Diffusion coefficient of an exclusion process with neighbour-dependent hopping

Each site of an infinite chain is empty (0) or holds a particle (1). Strings of adjacent sites change at these rates:
0100 ⇌ 0010: 1 both ways
1101 ⇌ 1011: 1 both ways
In equilibrium the sites are independent, and 0, 1 have probabilities 2/3, 1/3. Particles are conserved, so there is no gap: if nothing else is conserved, hydrodynamics predicts that a wave of small wave number k relaxes at the rate Dk². Bound the Green–Kubo coefficient D.

Bounds are rounded outwards (lower ones down, upper ones up). Percentages come from the printed bounds, and the one after “at least” is rounded down.

The density is 1/3, and the particle number's variance per site is χ = 2/9. By the Varadhan–Spohn formula, Dχ is the infimum of ΣPc(d + δG)². The sum is over the forward moves, of probability P, rate c and particle displacement d, and δG is the change in any weighted count G of local patterns. G = 0 gives Dχ ≤ (8/81) + (2/81) = 10/81, so D ≤ 5/9.

Upper bounds. Let N count a pattern, with * for any site. Scaling one count optimally removes b²/A, where b = ΣPc·d·δG and A = ΣPc·δG². For G = N(1*11) − N(11*1), the flux Pc splits by (d, δG) as (1, 0): 562/6561, (1, 1): 208/6561, (1, 2): 40/6561. The distinct gains from a pattern of up to 4 sites that contains no 0, alone or less its mirror image:
G | b | A | D ≤
N(1*11) | 16/729 | 56/2187 | 0.4709
N(1*11) − N(11*1) | 32/729 | 368/6561 | 0.4010

Lower bounds. Take other reversible rates a, of either sign, on the same moves, such that forward minus backward rates in a window equal h(window less its last site) − h(window less its first). Then ΣPa·δG = 0 for every G, and Cauchy–Schwarz gives Dχ ≥ (ΣPad)²/Σ(Pa²/c).
With each rule padded to 4 sites, take a = 1 for 0100→0010, −1 for 1101→1011. Then h = [*1*] − [*11] + [1*1] − [11*], where brackets test a pattern. So Dχ ≥ (2/27)²/(10/81), and D ≥ 1/5.

Optimizing over all patterns, or all such rates, within a window:
sites | independent choices of a | D ≥ | D ≤ | seconds
2 | – | – | 0.5556 | <0.01
3 | – | – | 0.5556 | <0.01
4 | 1 | 0.2000 | 0.4010 | <0.01
5 | – | – | 0.3634 | 0.01
6 | 1 | 0.2000 | 0.3283 | 0.02
7 | – | – | 0.3075 | 0.08
8 | 2 | 0.2000 | 0.2914 | 0.5
10 | 4 | 0.2000 | – | 1

So 0.2000 ≤ D ≤ 0.2914, a width of 31% of the upper bound. The uncorrelated estimate G = 0 is too high by at least 90%. With the same rates at other densities (a on 8 sites, G on 7):
density | bound from G = 0 | D ≥ | D ≤
1/19 | 0.9003 | 0.8892 | 0.8908
1/7 | 0.7552 | 0.6756 | 0.6914
3/5 | 0.5200 | 0.07692 | 0.2213
9/11 | 0.7025 | 0.5764 | 0.6043